Casimir bounds for a Heisenberg magnet on an infinite decorated chain of three sites per cell

Site i has spin sᵢ and spin vector Sᵢ (ħ = 1). H is the sum of h over all shifts of the site numbers by multiples of 3. Enclose the ground-state energy per cell, e₀, for
  (a) h = S₁·S₂ + S₂·S₃ + S₂·S₅, with all spins 1/2
  (b) h = 2S₁·S₂ + 2S₂·S₃ + 5S₂·S₅, with all spins 1/2
  (c) h = S₁·S₂ + S₂·S₃ − S₂·S₅, with all spins 1
  (d) h = S₁·S₂ + S₂·S₃ + S₂·S₅, with spin 3/2 on sites 1 and 3; 1/2 on site 2

Bounds are rounded outwards (lower ones down, upper ones up). Percentages come from the rounded numbers as printed.

(a) Giving each term its own lowest eigenvalue, e₀ ≥ −9/4. Larger blocks can do better, and the addition of angular momenta solves some of them. Translates of a term count as the same term.

If the spins of two groups of sites add up to p ≥ q, the scalar product of their spin vectors is at least −q(p + 1). Allowing stars (a site with some of its neighbours), write h as the sum of the left sides in
  (1/2)S₂·(S₁ + S₃) ≥ −(1/2)·(1/2)·2 = −1/2
  (1/2)S₅·(S₂ + S₄ + S₆ + S₈) ≥ −(1/2)·(1/2)·3 = −3/4
The shared terms add up: 1/2 + 1/2 = 1 for S₁·S₂, S₂·S₃; (1/2)·2 = 1 for S₂·S₅. So e₀ ≥ −5/4 = −1.25.

For an upper bound, take the state, repeated every six sites, with
  S₁ + S₃ (spin 1) and S₂ coupled to spin 1/2 down, with scalar product −1 and ⟨S₁ᶻ⟩ = ⟨S₃ᶻ⟩ = −1/3, ⟨S₂ᶻ⟩ = 1/6
  S₄ + S₆ (spin 1) and S₅ coupled to spin 1/2 up, with scalar product −1 and ⟨S₄ᶻ⟩ = ⟨S₆ᶻ⟩ = 1/3, ⟨S₅ᶻ⟩ = −1/6
In a group of sites at its largest spin p, Sᵢ acts as sᵢ/p times the group's spin, and an inner bond gives sᵢsⱼ. The moments follow from a rule: if spins p and q are coupled to total spin S with Sᶻ = S, the first has the mean z component [S(S+1) + p(p+1) − q(q+1)]/(2S + 2). A bond between separate factors of the state gives ⟨Sᵢᶻ⟩⟨Sⱼᶻ⟩. Two cells give e₀ ≤ [−1/2 − 1/2 + (1/6)·(−1/6) − 1/2 − 1/2 + (−1/6)·(1/6)]/2 = −37/36 ≤ −1.0277.

Hence −1.25 ≤ e₀ ≤ −1.0277, a gap of 22% of the trial energy's depth below the spectrum's mean (at 0). A ring of 12 sites gives −1.145 (uncertified).

(b) Term by term, e₀ ≥ −27/4.

Allowing stars, write h as the sum of the left sides in
  (1/2)S₅·(S₂ + S₈) ≥ −1/2
  2S₅·(S₂ + S₄ + S₆ + S₈) ≥ −2·(1/2)·3 = −3
Here (1/2)·2 + 2·2 = 5 for S₂·S₅. So e₀ ≥ −7/2 = −3.5.

For an upper bound, take the state, repeated every six sites, with
  S₄ + S₆ + S₈ (spin 3/2) and S₅ + S₇ + S₉ (spin 3/2) coupled to spin 0, with scalar product −15/4
Two cells give e₀ ≤ [2·(−5/12) + 2·(−5/12) + 2·(−5/12) + 2·(−5/12) + 5·(−5/12)]/2 = −65/24 ≤ −2.7083.

Hence −3.5 ≤ e₀ ≤ −2.7083, a gap of 29% of the trial energy's depth below the spectrum's mean (at 0). A ring of 12 sites gives −3.268.

(c) Term by term, e₀ ≥ −5.

Allowing stars, write h as the sum of the left sides in
  −S₂·S₅ ≥ −1
  S₂·(S₁ + S₃) ≥ −1·3 = −3
So e₀ ≥ −4.

For an upper bound, take the state, repeated every three sites, with
  S₁ + S₃ (spin 2) and S₂ coupled to spin 1 up, with scalar product −3 and ⟨S₁ᶻ⟩ = ⟨S₃ᶻ⟩ = 3/4, ⟨S₂ᶻ⟩ = −1/2
This gives ⟨h⟩ = −3/2 − 3/2 − (−1/2)·(−1/2) = −13/4 = −3.25.

Hence −4 ≤ e₀ ≤ −3.25, a gap of 23% of the trial energy's depth below the spectrum's mean (at 0). A ring of 9 sites gives −3.626.

(d) Term by term, e₀ ≥ −13/4.

Allowing stars, write h as the sum of the left sides in
  (1/2)S₂·(S₁ + S₃) ≥ −(1/2)·(1/2)·4 = −1
  (1/2)S₅·(S₂ + S₄ + S₆ + S₈) ≥ −(1/2)·(1/2)·5 = −5/4
Here 1/2 + 1/2 = 1 for S₁·S₂, S₂·S₃; (1/2)·2 = 1 for S₂·S₅. So e₀ ≥ −9/4 = −2.25.

For an upper bound, take the state, repeated every six sites, with
  S₁ + S₃ (spin 3) and S₂ coupled to spin 5/2 up, with scalar product −2 and ⟨S₁ᶻ⟩ = ⟨S₃ᶻ⟩ = 10/7, ⟨S₂ᶻ⟩ = −5/14
  S₄ + S₆ (spin 3) and S₅ coupled to spin 5/2 down, with scalar product −2 and ⟨S₄ᶻ⟩ = ⟨S₆ᶻ⟩ = −10/7, ⟨S₅ᶻ⟩ = 5/14
Two cells give e₀ ≤ [−1 − 1 + (−5/14)·(5/14) − 1 − 1 + (5/14)·(−5/14)]/2 = −417/196 ≤ −2.1275.

Hence −2.25 ≤ e₀ ≤ −2.1275, a gap of 5.8% of the trial energy's depth below the spectrum's mean (at 0).